Bound states of a waveguide junction with four leads

· · · ↑ · · · ·
· · · A B · · ↑
· · · · C D E F
↑ · · G H · ↓ ·
I J K L · · · ·
· · M · · · · ·

The lettered columns are 5, 5, 5, 5, 4, 3, 3 and 5 wide, and the rows, from the top, 4, 4, 5, 4 and 3 high. Each arrow continues its row or column to infinity. With hard walls, bound the eigenvalues λₙ of −∇² below the continuum.

Bounds are rounded outwards (lower ones down, upper ones up). Gaps and binding energies come from the printed numbers.

The leads are 3 and 5 wide, so the continuum's edge is π²/25 = 0.3947842. Hersch's method gives each shared border its own number p, and adds p∫ψ² over that border to the energy on one side and −p∫ψ² on the other, which changes nothing in total. Each piece then separates into intervals with these Robin coefficients at their ends (∞ at walls), and λ₁ is at least the lowest piece's level. The table gives each interval's two coefficients and its ground state, with rounded constants and coordinates measured within the piece, and adds up the exact levels, each rounded down.

piece | x ends: ground state | y ends: ground state | level ≥
A | (∞, −0.2): x | (∞, 0.35): sin(0.537y) | 0.288
B | (0.2, ∞): sin(0.490(4−x)) | (−0.2, ∞): sin(0.190(4−y)) | 0.239 + 0.036 = 0.275
C | (∞, 0.5): sin(0.572x) | (−0.2, 0.2): exp(−0.2y) | 0.327 − 0.040 = 0.287
D | (−0.5, 0.3): cosh(0.512(3−x) + 0.67) | (∞, ∞): sin(πy/4) | −0.263 + 0.616 = 0.353
E | (−0.3, 0.2): cosh(0.321(3−x) + 0.73) | (0.91, ∞): sin(0.633(4−y)) | −0.104 + 0.401 = 0.297
F | (−0.2, ∞): (5−x) | (∞, 0.35): sin(0.537y) | 0.288
G | (∞, 0.1): sin(0.367x) | (0.1, ∞): sin(0.367(5−y)) | 0.134 + 0.134 = 0.268
H | (−0.1, ∞): sin(0.316(4−x)) | (∞, 0.2): sin(0.406y) | 0.099 + 0.164 = 0.263
I | (∞, −0.2): x | (∞, 0.35): sin(0.537y) | 0.288
J | (0.2, −0.5): cosh(0.503x + 0.42) | (∞, ∞): sin(πy/4) | −0.253 + 0.616 = 0.363
K | (0.5, −0.2): sinh(0.164x + 0.34) | (0.4, ∞): sin(0.550(4−y)) | −0.028 + 0.302 = 0.274
L | (0.2, ∞): sin(0.406(5−x)) | (∞, −0.1): sin(0.316y) | 0.164 + 0.099 = 0.263
M | (∞, ∞): sin(πx/5) | (∞, −0.4): sinh(0.263y) | 0.394 − 0.070 = 0.324

The leads at A, F and I, with p = −0.35, have π²/25 − 0.35² ≥ 0.272 and the lead at E, with p = −0.91, has π²/9 − 0.91² ≥ 0.268. So λ₁ ≥ 0.263.

Cutting off a lead 1.5 widths down with a Robin wall of coefficient κ leaves a tail that costs at least its threshold minus κ². So λₙ is at least the smaller of that and the cut region's n-th level, which finite elements bound by Lehmann–Goerisch. The same functions, with tails that decay at the rate κ, give upper bounds. Binding is the edge minus the upper bound.

n | widest lead's κ | lower | upper | binding/edge | gap/binding
1 | 0.195 | 0.356702 | 0.356724 | 9.64% | 0.058%

Neumann cuts at the arrows' tails (Robin ones in narrower leads) leave level 2 at or above 0.3978, so exactly one level lies below the edge. The maps give the trial probabilities in percent (uncertified).

n = 1, with under 1% in the leads:
 ·  ·  · <1 <1  ·  ·  ·
 ·  ·  ·  ·  4 <1 <1 <1
 ·  ·  · 49 19  ·  ·  ·
<1 <1  6 21  ·  ·  ·  ·
 ·  ·  1  ·  ·  ·  ·  ·